Diamagnetism and the Landau bound combined

(a) A particle in the plane has H = Π² + V, where Π = p − A and ħ = 2m = 1. The field curl A is B = 3r, and V = 2r⁴ − 4r². Enclose its lowest energy E₀ over all angular momenta.
(b) As in (a), with V = 3r⁴ − 4r².

Bounds are rounded outwards (lower ones down, upper ones up). Gaps and percentages come from the rounded numbers as printed.

(a) As [Π₁, Π₂] = iB, Π² − B is a square. By the diamagnetic inequality also Π² ≥ div W − W² for any radial field W, with div W = W′ + W/r. Mixing them in shares θ and 1 − θ gives H ≥ U = V + θB + (1 − θ)(div W − W²).

θ = 1 has U = 2r⁴ − 4r² + 3r, and
  U = r(r − 1)²(2r + 3) + r³ ≥ 0
so E₀ ≥ 0.

θ = 0 with W = r² has
  U = 2r⁴ − 4r² + (3r − r⁴) = r⁴ − 4r² + 3r
  U + 1/8 = r⁴ − 4r² + 3r + 1/8 = (r − 7/6)²(r² + 7r/3 + 1/12) + r/54 + 5/432 ≥ 0
so E₀ ≥ −1/8 = −0.125.

θ = 3/4 with W = 5r²/3 + 1/6 has
  U = 2r⁴ − 4r² + (3/4)·3r + (1/4)(−25r⁴/9 − 5r²/9 + 5r − 1/36 + 1/(6r)) = 47r⁴/36 − 149r²/36 + 7r/2 − 1/144 + 1/(24r)
  r(U − 2/3) = 47r⁵/36 − 149r³/36 + 7r²/2 − 97r/144 + 1/24 = (r − 1/8)²[(47/36)r(r − 1)² + (47/16)(r − 11/12)² + 5r/2304 + 11/1536] + 147r/16384 + 881/294912 ≥ 0
so E₀ ≥ 2/3 > 0.666.

Upper bound. Take A azimuthal, of size r². Radial states see the potential 3r⁴ − 4r². Take ψ = (1 + 3r²/2)φ with φ = e^(−3r²/2), so that ψ′/φ = −9r³/2. Averaging over the normalized φ², ⟨rⁿ⁺²⟩/⟨rⁿ⟩ = (n + 2)/6, so ⟨r²⟩ = 1/3, ⟨r⁴⟩ = 2/9, ⟨r⁶⟩ = 2/9 and ⟨r⁸⟩ = 8/27. Then
  norm = ⟨9r⁴/4 + 3r² + 1⟩ = 1/2 + 1 + 1 = 5/2
  kinetic = ⟨81r⁶/4⟩ = 9/2
  potential = ⟨27r⁸/4 − 9r⁴ − 4r²⟩ = 2 − 2 − 4/3 = −4/3
and E₀ ≤ (9/2 − 4/3)/(5/2) = 19/15 < 1.267.

So 0.666 ≤ E₀ ≤ 1.267, a gap of 25% of ⟨Π²⟩ (2.39). Numerically (uncertified) E₀ ≈ 1.2364. On the same scale the lower bounds 0.000, −0.125 and 0.666 miss it by 52%, 57% and 24%, and the upper by 1.3%.

(b) θ = 1 has U = 3r⁴ − 4r² + 3r, and
  U = r(r − 2/3)²(3r + 4) + 11r/9 ≥ 0
so E₀ ≥ 0.

θ = 0 with W = 4r²/3 + 5/48 has
  U = 3r⁴ − 4r² + (−16r⁴/9 − 5r²/18 + 4r − 25/2304 + 5/(48r)) = 11r⁴/9 − 77r²/18 + 4r − 25/2304 + 5/(48r)
  r(U − 2215/2304) = 11r⁵/9 − 77r³/18 + 4r² − 35r/36 + 5/48 = (r − 1)²[(605/432)(r − 3/11)² + 11r³/9 + 209r²/216] + 11r⁴/144 ≥ 0
so E₀ ≥ 2215/2304 > 0.961.

θ = 1/2 with W = 2r² + 1/5 has
  U = 3r⁴ − 4r² + (1/2)·3r + (1/2)(−4r⁴ − 4r²/5 + 6r − 1/25 + 1/(5r)) = r⁴ − 22r²/5 + 9r/2 − 1/50 + 1/(10r)
  r(U − 11/10) = r⁵ − 22r³/5 + 9r²/2 − 28r/25 + 1/10 = (r − 1/6)²[r(r − 1)² + (7/3)(r − 319/280)² + 7031/302400] + 557r/32400 + 37/2430 ≥ 0
so E₀ ≥ 11/10 = 1.1.

Upper bound. Take A azimuthal, of size r². Radial states see the potential 4r⁴ − 4r². Take ψ = (1 + r²)φ with φ = e^(−3r²/2), so that ψ′/φ = −3r³ − r. Averaging over the normalized φ², ⟨rⁿ⁺²⟩/⟨rⁿ⟩ = (n + 2)/6, so ⟨r²⟩ = 1/3, ⟨r⁴⟩ = 2/9, ⟨r⁶⟩ = 2/9 and ⟨r⁸⟩ = 8/27. Then
  norm = ⟨r⁴ + 2r² + 1⟩ = 2/9 + 2/3 + 1 = 17/9
  kinetic = ⟨9r⁶ + 6r⁴ + r²⟩ = 2 + 4/3 + 1/3 = 11/3
  potential = ⟨4r⁸ + 4r⁶ − 4r⁴ − 4r²⟩ = 32/27 + 8/9 − 8/9 − 4/3 = −4/27
and E₀ ≤ (11/3 − 4/27)/(17/9) = 95/51 < 1.863.

So 1.100 ≤ E₀ ≤ 1.863, a gap of 31% of ⟨Π²⟩ (2.47). Numerically (uncertified) E₀ ≈ 1.8386. On the same scale the lower bounds 0.000, 0.961 and 1.100 miss it by 74%, 36% and 30%, and the upper by 0.99%.